Ground-state bootstrap of a soft mode with two components

On the whole of ℝ², with ħ = 1, H = ½(p_x² + p_y²) + V and
  V = 0.5(x² + y²) − 0.25(x² + y²)² + x²y² + 0.25(x² + y²)³ + (x + y).
Bound the ground energy E₀ on both sides.

Bounds, including derived ones, are rounded outwards (lower ones down, upper ones up). Widths, growth factors and percentages come from the printed numbers, and keep two significant digits.

Expanded, V = 0.25x⁶ + 0.75x⁴y² + 0.75x²y⁴ + 0.25y⁶ − 0.25x⁴ + 0.5x²y² − 0.25y⁴ + 0.5x² + 0.5y² + x + y. The ground state is invariant under (x, y) → (y, x). The partial derivatives of V are
  V_x = 1.5x⁵ + 3x³y² + 1.5xy⁴ − x³ + xy² + x + 1
  V_y = 1.5x⁴y + 3x²y³ + 1.5y⁵ + x²y − y³ + y + 1
Stationarity, ⟨[H, O]⟩ = 0, gives
  O = xp_x: ⟨p_x²⟩ = 1.5⟨x⁶⟩ + 3⟨x⁴y²⟩ + 1.5⟨x²y⁴⟩ − ⟨x⁴⟩ + ⟨x²y²⟩ + ⟨x²⟩ + ⟨x⟩
  O = p_x: 1.5⟨x⁵⟩ + 3⟨x³y²⟩ + 1.5⟨xy⁴⟩ − ⟨x³⟩ + ⟨xy²⟩ + ⟨x⟩ + 1 = 0
So E₀ = ⟨ε⟩, with ε = x⁶ + 3x⁴y² + 3x²y⁴ + y⁶ − 0.75x⁴ + 1.5x²y² − 0.75y⁴ + x² + y² + 1.5x + 1.5y.

Every state has ⟨O†O⟩ ≥ 0, and the ground state also has ⟨O†[H, O]⟩ ≥ 0, as O cannot lower its energy. For O = ∂_x + W, with a polynomial W, these are ⟨P⟩ ≥ 0 and ⟨N⟩ ≥ 0, where
  P = xV_x + W² − W_x, N = ½V_xx − 2WV_x + 0.5|∇W|², and likewise in the other variables.

From below:
  O = ∂_x + 0.6 + 1.3x − 0.03y − 0.08x² − 0.12xy − 0.01y² + 0.26x³ − 0.06x²y + 0.53xy² + 0.09y³: P₁ = 1.5676x⁶ − 0.0312x⁵y + 3.2792x⁴y² − 0.0168x³y³ + 1.7701x²y⁴ + 0.0954xy⁵ + 0.0081y⁶ − 0.0416x⁵ − 0.0528x⁴y − 0.0756x³y² − 0.1404x²y³ − 0.0322xy⁴ − 0.0018y⁵ − 0.3176x⁴ − 0.1524x³y + 2.3976x²y² + 0.2046xy³ − 0.0053y⁴ + 0.104x³ − 0.3792x²y + 0.6172xy² + 0.1086y³ + 1.814x² − 0.102xy − 0.5411y² + 2.72x + 0.084y − 0.94
  O = ∂_y + 0.6 − 0.03x + 1.3y − 0.01x² − 0.12xy − 0.08y² + 0.09x³ + 0.53x²y − 0.06xy² + 0.26y³: P₂ = 0.0081x⁶ + 0.0954x⁵y + 1.7701x⁴y² − 0.0168x³y³ + 3.2792x²y⁴ − 0.0312xy⁵ + 1.5676y⁶ − 0.0018x⁵ − 0.0322x⁴y − 0.1404x³y² − 0.0756x²y³ − 0.0528xy⁴ − 0.0416y⁵ − 0.0053x⁴ + 0.2046x³y + 2.3976x²y² − 0.1524xy³ − 0.3176y⁴ + 0.1086x³ + 0.6172x²y − 0.3792xy² + 0.104y³ − 0.5411x² − 0.102xy + 1.814y² + 0.084x + 2.72y − 0.94
  ε − 0.49P₁ − 0.49P₂ = 0.227907x⁶ − 0.031458x⁵y + 0.525843x⁴y² + 0.016464x³y³ + 0.525843x²y⁴ − 0.031458xy⁵ + 0.227907y⁶ + 0.021266x⁵ + 0.04165x⁴y + 0.10584x³y² + 0.10584x²y³ + 0.04165xy⁴ + 0.021266y⁵ − 0.591779x⁴ − 0.025578x³y − 0.849648x²y² − 0.025578xy³ − 0.591779y⁴ − 0.104174x³ − 0.11662x²y − 0.11662xy² − 0.104174y³ + 0.376279x² + 0.09996xy + 0.376279y² + 0.12604x + 0.12604y + 0.9212
This is 0.876 plus a sum of squares, whose exact Gram matrix has size 10.
Hence E₀ ≥ 0.876.

From above:
  O = ∂_x + 2.7x + 0.1y − 0.1xy + 0.1y²: N₃ = 0.3x⁶y − 0.3x⁵y² + 0.6x⁴y³ − 0.6x³y⁴ + 0.3x²y⁵ − 0.3xy⁶ − 8.1x⁶ − 0.3x⁵y − 16.2x⁴y² − 0.6x³y³ − 8.1x²y⁴ − 0.3xy⁵ − 0.2x⁴y + 0.2x³y² + 0.2x²y³ − 0.2xy⁴ + 9.15x⁴ + 0.2x³y − 0.9x²y² − 0.2xy³ + 0.75y⁴ + 0.2x²y − 0.2xy² − 6.895x² − 0.02xy + 0.325y² − 5.41x − 0.45y + 4.15
  O = ∂_y + 0.1x + 2.7y + 0.1x² − 0.1xy: N₄ = −0.3x⁶y + 0.3x⁵y² − 0.6x⁴y³ + 0.6x³y⁴ − 0.3x²y⁵ + 0.3xy⁶ − 0.3x⁵y − 8.1x⁴y² − 0.6x³y³ − 16.2x²y⁴ − 0.3xy⁵ − 8.1y⁶ − 0.2x⁴y + 0.2x³y² + 0.2x²y³ − 0.2xy⁴ + 0.75x⁴ − 0.2x³y − 0.9x²y² + 0.2xy³ + 9.15y⁴ − 0.2x²y + 0.2xy² + 0.325x² − 0.02xy − 6.895y² − 0.45x − 5.41y + 4.15
  −ε − 0.2N₃ − 0.2N₄ + 0.2V_x + 0.2V_y = 0.62x⁶ + 0.12x⁵y + 1.86x⁴y² + 0.24x³y³ + 1.86x²y⁴ + 0.12xy⁵ + 0.62y⁶ + 0.3x⁵ + 0.38x⁴y + 0.52x³y² + 0.52x²y³ + 0.38xy⁴ + 0.3y⁵ − 1.23x⁴ − 1.14x²y² − 1.23y⁴ − 0.2x³ + 0.2x²y + 0.2xy² − 0.2y³ + 0.314x² + 0.008xy + 0.314y² − 0.128x − 0.128y − 1.26
This is −1.87 plus a sum of squares, whose exact Gram matrix has size 9.
Hence E₀ ≤ 1.87.

Give weight 1 to x and y and weight 3 to each momentum. Both conditions, for all O up to a total weight, and stationarity, for products of two such O, form a semidefinite program in the moments. Its least and greatest ⟨H⟩ bound E₀, and its duals are checked exactly. The width between the bounds is relative to the zero-point energy, E₀ − min V ≈ 1.73.

constraints | free moments | lower | upper | width | seconds
⟨V⟩ with position moments only | 15 | −0.7477 | none | — | 0.02
weight 3, without ⟨O†[H, O]⟩ ≥ 0 | 14 | 0.902 | none | — | 0.03
weight 3 (12 operators) | 19 | 0.902 | 1.45 | 0.32 | 0.07
weight 4 (21 operators) | 34 | 0.963 | 1.001 | 0.022 | 0.1
weight 5 (33 operators) | 52 | 0.97964 | 0.9816 | 0.0011 | 0.4
weight 6 (51 operators) | 70 | 0.980049 | 0.980122 | 4.2×10⁻⁵ | 1
weight 7 (75 operators) | 97 | 0.98007252 | 0.98007269 | 9.8×10⁻⁸ | 3

Trial states give E₀ ≤ 1.017 (Hartree product) and E₀ ≤ 0.98007259 (44 oscillator states a variable). The bootstrap's upper bound passes the first at weight 4.

With constraints left out at weight 5, each bound's distance from the opposite end of the best interval, [0.98007252, 0.98007259], grows by the factor in brackets:

restriction | lower | upper
momenta appear in no product | 0.9716 (×20) | 1.35 (×240)
no O above weight 3 mixes variables | 0.967 (×30) | 1.09 (×72)
⟨O†O⟩ only without momenta | 0.60 (×880) | 1.10 (×79)
⟨O†[H, O]⟩ ≥ 0 only to weight 4, stationarity kept | 0.9789 (×2.7) | 0.9862 (×4.0)
⟨O†O⟩ only to weight 4 | 0.9704 (×22) | 0.998 (×12)

The same constraints bound other means. The further columns are uncertified.

mean of | certified at weight 5 | a loose optimum at weight 3, without ⟨O†[H, O]⟩ ≥ 0 | Hartree product state
x | [−0.31952, −0.31862] | −0.33 | −0.30
x² | [0.37074, 0.37175] | 0.38 | 0.35
xy | [0.08113, 0.08209] | 0.080 | 0.090
x⁴ | [0.3540, 0.3557] | 0.42 | 0.32
p_x² | [0.9779, 0.9797] | 0.93 | 0.99

O = x − y + 0.04x² − 0.04y² − 0.06x³ + 0.11x²y − 0.11xy² + 0.06y³ has zero mean, ⟨O[H, O]⟩ ≤ 0.7964 and ⟨O²⟩ ≥ 0.4652, so E₁ − E₀ ≤ 1.712 (diagonalization gives 1.708). The variance of x is at least 0.268, so the dipole sum rule makes its polarizability at least 4 × 0.268² ≥ 0.287. A Gaussian with variances 0.25 and 0.25, centred at (−0.29, −0.29), gives E₀ ≤ 1.0593, above the best upper bound by 4.6% of the zero-point energy.